A moment hierarchy for spins 5/2 on a polyhedron of 3 triangles, 6 quadrilaterals and 3 pentagons

All 14 sites have spin s = 5/2. H = Σ J Sᵢ·Sⱼ over 24 bonds:
J = 1 on the path 1–2–…–14, 1–4, 1–6, 2–7, 3–10, 5–9, 8–10, 8–14, 9–13, 11–13, 11–14, 12–14
It has 7.8×10¹⁰ states and 6 site symmetries. Enclose its ground-state energy E₀.

Bounds are rounded outwards (lower ones down, upper ones up). Gaps and percentages come from the printed bounds.

Luttinger–Tisza. As a matrix, J + diag(μ) ⪰ 0 for μ = 2.97 on {1}, 2.83 on {2,4,6}, 2.52 on {3,5,7}, 2.45 on {8,9,10}, 2.02 on {11,13,14} and 0.96 on {12}. Then H + ½Σ μSᵢ² is a sum of squares, and E₀ ≥ −½Σ μ s(s+1) = −½(2.97×8.75 + 3×2.83×8.75 + 3×2.52×8.75 + 3×2.45×8.75 + 3×2.02×8.75 + 0.96×8.75) ≥ −146.09. With s² instead, unentangled states have ⟨H⟩ ≥ −104.35.

Or split H into solvable pieces and their symmetry images, and add up the minima. S(A) sums the spins on the sites A:
  S₂·S(1,3,7) ≥ −(5/2)×(15/2 + 1) = −21.25; likewise S₄·S(1,3,5) and S₆·S(1,5,7)
  0.5 S(11,12,13,14)² ≥ 0
  S₈·S(7,14) ≥ −(5/2)×(5 + 1) = −15; likewise S₉·S(5,13) and S₁₀·S(3,11)
  0.5 S(8,9,10)² ≥ 0.5×(1/2)×(3/2) = 0.375
Subtract the squares' s(s+1) terms, 3.5×8.75 = 30.625. So E₀ ≥ −3×21.25 − 3×15 + 0.375 − 30.625 = −139. Luttinger–Tisza's optimum would make S₂·S(1,3,7) ≈ −24.7, below its minimum.

From above, couple spins of sizes a and b to c (a ⊗ b → c), step by step. In a coupled state Sᵢ acts as gᵢS(A) (projection theorem), with g = 1 at first. Joining A to B adds the energy K times the product S(A)·S(B), where K = Σ J gᵢgⱼ over the bonds between them:
  Align S(1,3,5) to 15/2: g = 1/3.
  Align S(2,6) to 5: g = 1/2.
  Align S(8,12) to 5: g = 1/2.
  Align S(9,11) to 5: g = 1/2.
  Align S(10,13) to 5: g = 1/2.
  S(9,11) with S(10,13), 5 ⊗ 5 → 0: product (0 − 30 − 30)/2 = −30, K = 4×1×(1/2)×(1/2) = 1, energy −30.
  S(8,12) with S₁₄, 5 ⊗ 5/2 → 5/2: product (8.75 − 30 − 8.75)/2 = −15, K = 2×1×(1/2) = 1, energy −15; g scales by (30 − 15)/8.75 = 12/7 and −5/7.
  S(2,6) with S(8,12,14), 5 ⊗ 5/2 → 15/2: product (63.75 − 30 − 8.75)/2 = 12.5, K = 0, energy 0; g scales by (30 + 12.5)/63.75 = 2/3 and 1/3.
  S(2,6,8,12,14) with S₇, 15/2 ⊗ 5/2 → 5: product (30 − 63.75 − 8.75)/2 = −21.25, K = 2×1×(1/3) + 1×(2/7) = 20/21, energy −425/21; g scales by (63.75 − 21.25)/30 = 17/12 and −5/12.
  S(2,6,7,8,12,14) with S₄, 5 ⊗ 5/2 → 15/2: product (63.75 − 30 − 8.75)/2 = 12.5, K = 0, energy 0; g scales by (30 + 12.5)/63.75 = 2/3 and 1/3.
  S(1,3,5) with S(2,4,6,7,8,12,14), 15/2 ⊗ 15/2 → 0: product (0 − 63.75 − 63.75)/2 = −63.75, K = 4×1×(17/54)×(1/3) + 3×1×(1/3)×(1/3) = 61/81, energy −5185/108.
So E₀ ≤ −30 − 15 − 425/21 − 5185/108 < −113.24, with S = 0.

Matrix-product states of spin 0 keeping 10, 30, 100 and 300 multiplets (22 s) certify E₀ ≤ −116.79, −118.65, −119.49 and −119.51. From below, minimize ⟨H⟩ over moments that obey ⟨O†O⟩ ≥ 0 for O in a growing span of operators, and two commutator conditions that any ground state meets. Quadratics are Sᵢ·Sⱼ, Sᵢ×Sⱼ and the symmetric traceless tensors SᵢᵃSⱼᵇ (also with i = j). Gaps are relative to the best trial energy, −119.51:
  the identity and the 14 spins, which is Luttinger–Tisza with the best μ (25 moments, <0.1 s): E₀ ≥ −145.75, gap 22%
  + quadratics on the 24 bonds (241 moments, 0.1 s): E₀ ≥ −122.51, gap 2.5%
  + quadratics on 57 pairs within distance 2 (648 moments, 0.6 s): E₀ ≥ −122.07, gap 2.1%
  + quadratics on all 91 pairs (836 moments, 1 s): E₀ ≥ −121.58, gap 1.7%
  + ⟨[H, Sᵢ·Sⱼ×Sₖ]⟩ = 0 (836 moments, 1 s): E₀ ≥ −121.49, gap 1.7%
  + ⟨[O†, [H, O]]⟩ ≥ 0 (836 moments, 4 s): E₀ ≥ −121.16, gap 1.4%
  + Sᵢ(Sⱼ·Sₖ) and Sᵢ·Sⱼ×Sₖ on connected sites (3750 moments, 28 s): E₀ ≥ −120.08, gap 0.48%
So −8.578 ≤ E₀/14 ≤ −8.536. Entanglement gains at least −104.35 + 119.51 = 15.16, and the enclosure's width, 0.57, is 3.8% of that.

The quadratics gain 24.17 in reaching −121.58. That bound falls to −123.61 (8% of the gain lost) without Sᵢ·Sⱼ, falls to −140.51 (78% of the gain lost) without Sᵢ×Sⱼ and falls to −121.68 (under 1% of the gain lost) without the tensors.

Uncertified mean ⟨Sᵢ·Sⱼ⟩ in the last relaxation (trial state in brackets), for 33 of the 91 pairs:
  distance 1: −6.89 (−6.88) on 3 pairs like 1–2, −6.52 (−6.54) on 6 pairs like 2–3, −4.72 (−4.56) on 3 pairs like 3–10, −2.79 (−2.75) on 3 pairs like 8–9, −7.38 (−7.39) on 3 pairs like 8–14, −2.79 (−2.90) on 3 pairs like 11–12, −2.42 (−2.27) on 3 pairs like 11–13
  distance 2: 5.52 (5.55) on 3 pairs like 1–3
  distance 3: −1.66 (−1.69) on 3 pairs like 1–8
  distance 4: 1.75 (1.87) on 3 pairs like 1–11
The pieces' gap of 16% arises as the trial state's unrounded correlations give S₂·S(1,3,7) ≈ −20.0 against −21.25, 0.5 S(11,12,13,14)² ≈ 2.0 against 0, S₈·S(7,14) ≈ −12.0 against −15 and 0.5 S(8,9,10)² ≈ 4.9 against 0.375.

With ⟨H⟩ at most the trial energy, quadratics and commutators certify that in any ground state ⟨Sᵢ·Sⱼ⟩, averaged over the 3 pairs like 11–13, is in [−3.56, −1.04], out of [−8.75, 6.25]. Likewise S(S+1) ≤ 11.1, so the total spin is at most 2.